Ground-state bootstrap of a triangle of double wells with a tail

On the whole of ℝ⁴, with ħ = 1, H = ½(p_x² + p_y² + p_z² + p_w²) + V and
  V = −0.5(x² + y² + z² + w²) + 0.5(x⁴ + y⁴ + z⁴ + w⁴) + 3[(x² − z²)² + (z² − w²)²] + 0.25[(x − y)⁴ + (y − z)⁴].
Bound the ground energy E₀ on both sides.

Bounds, including derived ones, are rounded outwards (lower ones down, upper ones up). Widths, growth factors and percentages come from the printed numbers.

Expanded, V = 3.75x⁴ − x³y + 1.5x²y² − 6x²z² − xy³ + y⁴ − y³z + 1.5y²z² − yz³ + 6.75z⁴ − 6z²w² + 3.5w⁴ − 0.5x² − 0.5y² − 0.5z² − 0.5w². The ground state is invariant under w → −w and (x, y, z) → (−x, −y, −z). The partial derivatives of V are
  V_x = 15x³ − 3x²y + 3xy² − 12xz² − y³ − x
  V_y = −x³ + 3x²y − 3xy² + 4y³ − 3y²z + 3yz² − z³ − y
  V_z = −12x²z − y³ + 3y²z − 3yz² + 27z³ − 12zw² − z
  V_w = −12z²w + 14w³ − w
Stationarity, ⟨[H, O]⟩ = 0, gives
  O = xp_x: ⟨p_x²⟩ = 15⟨x⁴⟩ − 3⟨x³y⟩ + 3⟨x²y²⟩ − 12⟨x²z²⟩ − ⟨xy³⟩ − ⟨x²⟩
  O = yp_y: ⟨p_y²⟩ = −⟨x³y⟩ + 3⟨x²y²⟩ − 3⟨xy³⟩ + 4⟨y⁴⟩ − 3⟨y³z⟩ + 3⟨y²z²⟩ − ⟨yz³⟩ − ⟨y²⟩
  O = zp_z: ⟨p_z²⟩ = −12⟨x²z²⟩ − ⟨y³z⟩ + 3⟨y²z²⟩ − 3⟨yz³⟩ + 27⟨z⁴⟩ − 12⟨z²w²⟩ − ⟨z²⟩
  O = wp_w: ⟨p_w²⟩ = −12⟨z²w²⟩ + 14⟨w⁴⟩ − ⟨w²⟩
  O = xp_y − yp_x: −⟨x⁴⟩ − 12⟨x³y⟩ + ⟨xy³⟩ − 3⟨xy²z⟩ + 15⟨xyz²⟩ − ⟨xz³⟩ + ⟨y⁴⟩ = 0
  O = xp_z − zp_x: −27⟨x³z⟩ + 3⟨x²yz⟩ − ⟨xy³⟩ − 3⟨xyz²⟩ + 39⟨xz³⟩ − 12⟨xzw²⟩ + ⟨y³z⟩ = 0
So E₀ = ⟨ε⟩, with ε = 11.25x⁴ − 3x³y + 4.5x²y² − 18x²z² − 3xy³ + 3y⁴ − 3y³z + 4.5y²z² − 3yz³ + 20.25z⁴ − 18z²w² + 10.5w⁴ − x² − y² − z² − w².

Every state has ⟨O†O⟩ ≥ 0, and the ground state also has ⟨O†[H, O]⟩ ≥ 0, as O cannot lower its energy. For O = ∂_x + W, with a polynomial W, these are ⟨P⟩ ≥ 0 and ⟨N⟩ ≥ 0, where
  P = xV_x + W² − W_x, N = ½V_xx − 2WV_x + 0.5|∇W|², and likewise in the other variables.

From below:
  O = ∂_x + x − 0.4y − 0.1z: P₁ = 15x⁴ − 3x³y + 3x²y² − 12x²z² − xy³ − 0.8xy − 0.2xz + 0.16y² + 0.08yz + 0.01z² − 1
  O = ∂_y − 0.4x + 1.5y − 0.4z: P₂ = −x³y + 3x²y² − 3xy³ + 4y⁴ − 3y³z + 3y²z² − yz³ + 0.16x² − 1.2xy + 0.32xz + 1.25y² − 1.2yz + 0.16z² − 1.5
  O = ∂_z − 0.1x − 0.4y + z: P₃ = −12x²z² − y³z + 3y²z² − 3yz³ + 27z⁴ − 12z²w² + 0.01x² + 0.08xy − 0.2xz + 0.16y² − 0.8yz − 1
  O = ∂_w + 0.8w: P₄ = −12z²w² + 14w⁴ − 0.36w² − 0.8
  ε − 0.5P₁ − 0.5P₂ − 0.5P₃ − 0.5P₄ = 3.75x⁴ − x³y + 1.5x²y² − 6x²z² − xy³ + y⁴ − y³z + 1.5y²z² − yz³ + 6.75z⁴ − 6z²w² + 3.5w⁴ − 1.085x² + 0.96xy + 0.04xz − 1.785y² + 0.96yz − 1.085z² − 0.82w² + 2.15
This equals 0.9 + vᵀGv, where the positive pivots of G's Gaussian elimination show that it is a sum of squares:
  v = (w², z², yz, y², xz, xy, x², 1), G = [3.5, −3, 0, 0, 0, 0, 0, −0.41; −3, 6.75, −0.5, 0.512, 0, −0.054, −3.03, −0.5425; 0, −0.5, 0.476, −0.5, 0.054, 0.096, −0.048, 0.48; 0, 0.512, −0.5, 1, −0.096, −0.5, 0.506, −0.8925; 0, 0, 0.054, −0.096, 0.06, 0.048, 0, 0.02; 0, −0.054, 0.096, −0.5, 0.048, 0.488, −0.5, 0.48; 0, −3.03, −0.048, 0.506, 0, −0.5, 3.75, −0.5425; −0.41, −0.5425, 0.48, −0.8925, 0.02, 0.48, −0.5425, 1.25], pivots ≈ 3.5, 4.2, 0.42, 0.47, 0.050, 0.13, 0.52, 0.068
Hence E₀ ≥ 0.9.

From above:
  O = ∂_x + 6.6x + 0.1y − 0.2z: N₅ = −198x⁴ + 36.6x³y + 6x³z − 39x²y² − 1.2x²yz + 158.4x²z² + 12.6xy³ + 1.2xy²z + 2.4xyz² − 4.8xz³ + 0.2y⁴ − 0.4y³z + 35.7x² − 2.8xy − 0.4xz + 1.5y² − 6z² + 21.305
  O = ∂_y + 0.1x + 2.7y: N₆ = 0.2x⁴ + 4.8x³y − 15.6x²y² + 15.4xy³ + 0.6xy²z − 0.6xyz² + 0.2xz³ − 21.6y⁴ + 16.2y³z − 16.2y²z² + 5.4yz³ + 1.5x² − 2.8xy + 11.4y² − 3yz + 1.5z² + 3.15
  O = ∂_z − 0.2x + 8.9z: N₇ = −4.8x³z + 213.6x²z² − 0.4xy³ + 1.2xy²z − 1.2xyz² + 10.8xz³ − 4.8xzw² + 17.8y³z − 53.4y²z² + 53.4yz³ − 480.6z⁴ + 213.6z²w² − 6x² − 0.4xz + 1.5y² − 3yz + 58.3z² − 6w² + 39.125
  O = ∂_w + 6.6w: N₈ = 158.4z²w² − 184.8w⁴ − 6z² + 34.2w² + 21.28
  −ε − 0.074N₅ − 0.15N₆ − 0.054N₇ − 0.072N₈ = 3.372x⁴ − 0.4284x³y − 0.1848x³z + 0.726x²y² + 0.0888x²yz − 5.256x²z² − 0.2208xy³ − 0.2436xy²z − 0.0228xyz² − 0.258xz³ + 0.2592xzw² + 0.2252y⁴ − 0.3616y³z + 0.8136y²z² − 0.6936yz³ + 5.7024z⁴ − 4.9392z²w² + 2.8056w⁴ − 1.5428x² + 0.6272xy + 0.0512xz − 0.902y² + 0.612yz − 1.4972z² − 1.1384w² − 5.69398
This equals −8.7 + vᵀGv:
  v = (w², z², yz, y², xz, xy, x², 1), G = [2.8056, −2.4696, 0, 0, 0.1296, 0, 0, −0.5692; −2.4696, 5.7024, −0.3468, 0.17, −0.129, 0, −2.7, −0.7486; 0, −0.3468, 0.4736, −0.1808, −0.0114, −0.14, 0.09, 0.306; 0, 0.17, −0.1808, 0.2252, 0.0182, −0.1104, 0.16, −0.451; 0.1296, −0.129, −0.0114, 0.0182, 0.144, −0.0456, −0.0924, 0.0256; 0, 0, −0.14, −0.1104, −0.0456, 0.406, −0.2142, 0.3136; 0, −2.7, 0.09, 0.16, −0.0924, −0.2142, 3.372, −0.7714; −0.5692, −0.7486, 0.306, −0.451, 0.0256, 0.3136, −0.7714, 3.00602], pivots ≈ 2.8, 3.5, 0.44, 0.16, 0.14, 0.18, 0.76, 0.079
Hence E₀ ≤ 8.7.

Give weight 1 to x, y, z and w and weight 2 to each momentum. Both conditions, for all O up to a total weight, and stationarity, for products of two such O, form a semidefinite program in the moments. Its least and greatest ⟨H⟩ bound E₀, and its duals are checked exactly. The width between the bounds is relative to the zero-point energy, E₀ − min V ≈ 3.72.

constraints | free moments | lower | upper | width | seconds
⟨V⟩ with position moments only | 29 | −0.5001 | none | — | 0.04
weight 2, without ⟨O†[H, O]⟩ ≥ 0 | 26 | 1.03 | none | — | 0.05
weight 2 (19 operators) | 26 | 1.03 | 8.11 | 1.9 | 0.09
weight 3 (55 operators) | 88 | 3.185 | 3.73 | 0.15 | 0.8
weight 4 (140 operators) | 228 | 3.2214 | 3.243 | 0.0058 | 21

Trial states give E₀ ≤ 3.305 (Hartree product) and E₀ ≤ 3.2228 (20 oscillator states a variable). The bootstrap's upper bound passes the first at weight 4.

With constraints left out at weight 3, each bound's distance from the opposite end of the best interval, [3.2214, 3.2228], grows by the factor in brackets:

restriction | lower | upper
momenta appear in no product | 3.161 (×1.6) | 7.94 (×9.3)
no O above weight 2 mixes three variables | 3.184 (×1.0) | 3.73 (×1.0)
⟨O†O⟩ only without momenta | −0.19 (×90) | 6.72 (×6.9)
⟨O†[H, O]⟩ ≥ 0 only to weight 2, stationarity kept | 1.03 (×58) | 8.11 (×9.6)
no O of weight 3 acts on x | 2.65 (×15) | 4.50 (×2.5)

The same constraints bound other means. The further columns are uncertified.

mean of | certified at weight 3 | a loose optimum at weight 2, without ⟨O†[H, O]⟩ ≥ 0 | Hartree product state
x² | [0.202, 0.277] | 0.59 | 0.21
y² | [0.287, 0.342] | 0.42 | 0.28
z² | [0.175, 0.267] | 0.60 | 0.19
w² | [0.212, 0.297] | 0.63 | 0.23
xy | [0.022, 0.081] | 0.17 | 0 within 10⁻⁴
z²w² | [0.044, 0.137] | 0.38 | 0.043
y²w² | [0.061, 0.117] | 0.24 | 0.064
x⁴ | [0.124, 0.209] | 0.35 | 0.12
p_x² | [1.18, 1.45] | 0.49 | 1.24

The covariance of x and y is in [0.022, 0.081], so they are correlated. The variance of x is at least 0.202, so the dipole sum rule makes its polarizability at least 4 × 0.202² ≥ 0.163. A Gaussian with variances 0.2, 0.27, 0.17 and 0.21 gives E₀ ≤ 3.443, above the best upper bound by 5.9% of the zero-point energy.